Certified bond orders and charges of isobenzofuran in the Pariser–Parr–Pople model

The molecule is C₈H₆O, with the SMILES c1ccc2cocc2c1. Its nine heavy atoms, numbered in that order, have one π orbital each, and the 10 bonds are 1–2–…–9, 1–9 and 4–8. The Hamiltonian is H = −t Σ hᵢⱼ + Σ εᵢnᵢ + U Σ nᵢ↑nᵢ↓ + Σ Vᵢⱼ(nᵢ − zᵢ)(nⱼ − zⱼ), where hᵢⱼ = Σσ (c†ᵢσ cⱼσ + h.c.) hops along a bond. Here t = 2.4 eV and U = 11.13 eV. The site energy εᵢ is −12 eV on oxygen 6, and 0 elsewhere. The core charge zᵢ is 2 on atom 6, and 1 elsewhere. The geometry is idealized as flat, with bonds of 1.4 Å and regular rings. The last sum has each pair of atoms once. At r Å apart, Vᵢⱼ is the Mataga–Nishimoto form U/(1 + Ur/14.4) rounded to 0.01 eV, which at the shortest distances gives 5.35 eV at 1.40 Å, 4.05 eV at 2.265 Å and 3.87 eV at 2.425 Å.

Consider the lowest state of this finite lattice model with 10 π electrons and total spin S = Sᶻ = 0, or the equal mixture if there are several. We bound its expectation values of 12 local operators X, such as h₁₉, n₆, n₃↑n₃↓ and S₁·S₉. A bond's order is ⟨hᵢⱼ⟩/2.

Bounds are rounded outwards (lower ones down, upper ones up, after a tiny safety margin that can shift even round values). Ratios and percentages come from the printed numbers.

The Hückel levels are −12.932, −5.140, −2.964, −2.864, −0.708, 1.196, 3.040, 3.108 and 5.264 eV, so 10 free electrons close a shell below a gap of 1.904 eV. Atom by atom, the frontier orbitals are (0.26, −0.26, −0.34, 0.16, 0.54, 0, −0.54, −0.16, 0.34) at −0.708 eV and (0.27, 0.27, −0.40, −0.07, 0.50, −0.18, 0.50, −0.07, −0.40) at 1.196 eV. A Lanczos vector of spin 0 over 15,876 determinants shows that the lowest singlet has ⟨H⟩ ≤ −29.5063 eV, against −27.6567 eV for the best determinant found, a correlation energy of 1.8496 eV. So that singlet's ⟨X⟩ lies between the least and greatest values over all moments that obey its ceiling on ⟨H⟩, make ⟨A†B⟩ a positive semidefinite matrix, and have ⟨A†Z⟩ = 0 for Z = Σnᵢ − 10 and the total Sᶻ and S⁺. They are also invariant under spin rotations and the symmetry (1↔2, 3↔9, 4↔8, 5↔7). A and B run over 1, cᵢσ, nᵢ, nᵢ↑nᵢ↓, cᵢ↑cᵢ↓ and the spins Sᵢ and the families below, together with adjoints, spin-rotated images and i ↔ j.

level | added | moments | ⟨H⟩ ≥ | room under the ceiling | room/correlation energy | seconds for all X
1 | nᵢ↓cᵢ↑ on the 9 atoms | 202 | −32.2897 | 2.7834 | 150% | 1.9
2 | c†c and cc on all 36 pairs (the D, Q and G conditions) | 1110 | −29.8853 | 0.3790 | 20% | 64
3 | Sᶻᵢcⱼ↑ + S⁻ᵢcⱼ↓ on the 10 bonds; nᵢcⱼ↑ on the 10 bonds; c†ⱼ↓cᵢ↑cᵢ↓ on the 10 bonds | 1991 | −29.7817 | 0.2754 | 15% | 160
4 | stationarity conditions, ⟨[H, A†B]⟩ = 0, true of any eigenstate, for A and B of the form cᵢ↑ or nᵢ↓cᵢ↑ | 2043 | −29.7796 | 0.2733 | 15% | 170

Each end of each interval on ⟨X⟩ has its own verified certificate.

X | free electrons | level 1 | level 2 | level 3 | level 4 | symmetry-averaged trial state
h₁₂ | 1.108 | [−0.35, 1.97] | [0.51, 1.50] | [0.588, 1.425] | [0.735, 1.297] | 0.999
h₁₉ | 1.529 | [0.17, 1.96] | [0.93, 1.67] | [1.017, 1.633] | [1.115, 1.548] | 1.400
h₃₄ | 0.987 | [−0.03, 1.78] | [0.55, 1.29] | [0.604, 1.235] | [0.733, 1.099] | 0.886
h₄₅ | 1.447 | [0.10, 1.87] | [0.81, 1.54] | [0.880, 1.500] | [0.995, 1.392] | 1.249
h₅₆ | 0.544 | [−0.08, 1.39] | [0.50, 1.09] | [0.560, 1.053] | [0.683, 0.938] | 0.824
h₁₉ − h₅₆ | 0.985 | [−0.85, 1.64] | [0.03, 0.99] | [0.121, 0.920] | [0.282, 0.754] | 0.576
n₃ | 1.002 | [0.56, 1.48] | [0.85, 1.17] | [0.879, 1.141] | [0.969, 1.052] | 1.007
n₆ | 1.905 | [1.06, 2.01] | [1.50, 1.91] | [1.541, 1.879] | [1.637, 1.800] | 1.734
n₃↑n₃↓ | 0.251 | [0.00, 0.52] | [0.064, 0.258] | [0.079, 0.245] | [0.104, 0.210] | 0.158
n₆↑n₆↓ | 0.907 | [0.15, 1.01] | [0.52, 0.91] | [0.565, 0.882] | [0.640, 0.816] | 0.745
S₁·S₉ | −0.219 | [−0.70, 0.70] | [−0.50, −0.17] | [−0.477, −0.200] | [−0.456, −0.222] | −0.356
S₅·S₆ | −0.028 | [−0.59, 0.59] | [−0.169, −0.017] | [−0.152, −0.026] | [−0.136, −0.035] | −0.078

Level 2 proves that bond 1–9 has a higher order than 5–6. Level 3 proves that the interaction lowers ⟨n₃↑n₃↓⟩. Level 4 proves that the interaction lowers ⟨S₁·S₉⟩. Subtracting level 4's intervals of h₁₉ and h₅₆ would give [0.177, 0.865], 1.46 times as wide as bounding the difference itself. Stationarity narrows the intervals by 16% for S₁·S₉ up to 68% for n₃.

A worse trial state raises the ceiling. At level 3 the interval for h₅₆ then grows like this:

ceiling raised by | room | interval | width/√room
0 | 0.2754 | [0.560, 1.053] | 0.94
0.3 | 0.5754 | [0.431, 1.140] | 0.93
0.8 | 1.0754 | [0.270, 1.230] | 0.93
4 | 4.2754 | [−0.366, 1.411] | 0.86

From the first row to the third, the width goes as the room to the power 0.49, near the ½ expected if the least energy at fixed ⟨X⟩ is quadratic in ⟨X⟩.